The bottom of a frustrated band on an infinite decorated chain of three sites per cell

The operator cᵢ† puts a particle on site i. H is the sum of h over all shifts of the site numbers by multiples of 3. Enclose the lowest one-particle energy E₀ for
  (a) h = (−2c₁†c₂ + 2c₁†c₃ + c₁†c₄ − 2c₁†c₅ + 2c₂†c₄ + c₂†c₆ + h.c.) + 2c₃†c₃
  (b) h = (−2c₁†c₂ − c₁†c₃ − 2c₁†c₄ − c₁†c₅ − c₂†c₄ + c₂†c₆ + h.c.) + 2c₂†c₂ + 2c₃†c₃
  (c) h = (−2c₁†c₂ + 2c₁†c₃ − 2c₁†c₄ − 2c₁†c₅ + c₂†c₄ − 2c₂†c₆ + h.c.) + 2c₁†c₁
  (d) h = (−2c₁†c₂ − c₁†c₃ − c₁†c₄ − 2c₁†c₅ + c₂†c₄ + c₂†c₆ + h.c.) + 2c₁†c₁ + 2c₂†c₂ + c₃†c₃

Bounds, including intermediate ones, are rounded outwards (lower ones down, upper ones up). Percentages come from the rounded numbers as printed.

(a) For amplitudes that gain a phase z = exp(ik) per cell, H becomes
  [z + z⁻¹, −2 − 2z + 2z⁻¹, 2]
  [−2 − 2z⁻¹ + 2z, 0, z]
  [2, z⁻¹, 2]
Making every hopping negative can only lower E₀, as replacing ψ by |ψ| shows. The least ratio Hψ/ψ of any positive ψ is then a lower bound (Barta). With all hoppings negative and z = 1, (6, 5, 2) goes to (−46, −38, −13), so E₀ ≥ −23/3 ≥ −7.67.

With the true signs, and x = cos k in [−1, 1], the leading minors of H + 4.8 are
  2x + 4.8 ≥ 2.8, least at x = −1
  16x² + 9.6x + 3.04 ≥ 1.6, least at x = −0.3
  92.8x² + 55.28x + 12.672 ≥ 4.4395, least at x ≈ −0.298
The last is never negative and the others are positive, so by Sylvester's criterion E₀ ≥ −4.8. But det(H + 4.7) = 91.2x² + 52.98x + 6.503 is −1.183 at x = −0.3, so a level lies below −4.7.

Hence −4.8 ≤ E₀ ≤ −4.7, a gap of 1.9% of the upper bound's depth below the spectrum's mean (at 2/3). Numerically (uncertified) E₀ ≈ −4.7216, so the lower bound has 78% of the slack.

(b) Now H(z) is
  [−2z − 2z⁻¹, −2 − z − z⁻¹, −1]
  [−2 − z⁻¹ − z, 2, z]
  [−1, z⁻¹, 2]
With all hoppings negative and z = 1, (9, 5, 2) goes to (−58, −28, −10), so E₀ ≥ −58/9 ≥ −6.45.

With the true signs, the leading minors of H + 6.1 are
  −4x + 6.1 ≥ 2.1, least at x = 1
  −4x² − 40.4x + 45.41 ≥ 1.01, least at x = 1
  −28.4x² − 319.24x + 353.621 ≥ 5.981, least at x = 1
So E₀ ≥ −6.1. But det(H + 6) = −28x² − 312x + 338 is −2 at x = 1, so a level lies below −6.

Hence −6.1 ≤ E₀ ≤ −6, a gap of 1.4% of the upper bound's depth below the spectrum's mean (at 4/3). Numerically E₀ ≈ −6.0255, so the lower bound has 75% of the slack.

(c) Now H(z) is
  [2 − 2z − 2z⁻¹, −2 − 2z + z⁻¹, 2]
  [−2 − 2z⁻¹ + z, 0, −2z]
  [2, −2z⁻¹, 0]
With all hoppings negative and z = 1, (6, 5, 3) goes to (−43, −36, −22), so E₀ ≥ −22/3 ≥ −7.34.

With the true signs, the leading minors of H + 4.8 are
  −4x + 6.8 ≥ 2.8, least at x = 1
  8x² − 23.2x + 19.64 ≥ 4.44, least at x = 1
  70.4x² − 79.36x + 23.872 ≥ 1.5069, least at x ≈ 0.564
So E₀ ≥ −4.8. But det(H + 4.7) = 69.6x² − 75.16x + 17.303 is −2.877 at x = 0.5, so a level lies below −4.7.

Hence −4.8 ≤ E₀ ≤ −4.7, a gap of 1.9% of the upper bound's depth below the spectrum's mean (at 2/3). Numerically E₀ ≈ −4.7670, so the upper bound has 67% of the slack.

(d) Now H(z) is
  [2 − z − z⁻¹, −2 − 2z + z⁻¹, −1]
  [−2 − 2z⁻¹ + z, 2, z]
  [−1, z⁻¹, 1]
With all hoppings negative and z = 1, (6, 5, 2) goes to (−27, −22, −9), so E₀ ≥ −9/2 = −4.5.

With the true signs, the leading minors of H + 2.6 are
  −2x + 4.6 ≥ 2.6, least at x = 1
  8x² − 13.2x + 8.16 ≥ 2.715, least at x = 0.825
  36.8x² − 41.52x + 14.176 ≥ 2.4646, least at x ≈ 0.564
So E₀ ≥ −2.6. But det(H + 2.5) = 36x² − 39.5x + 10.375 is −0.375 at x = 0.5, so a level lies below −2.5.

Hence −2.6 ≤ E₀ ≤ −2.5, a gap of 2.4% of the upper bound's depth below the spectrum's mean (at 5/3). Numerically E₀ ≈ −2.5162, so the lower bound has 84% of the slack.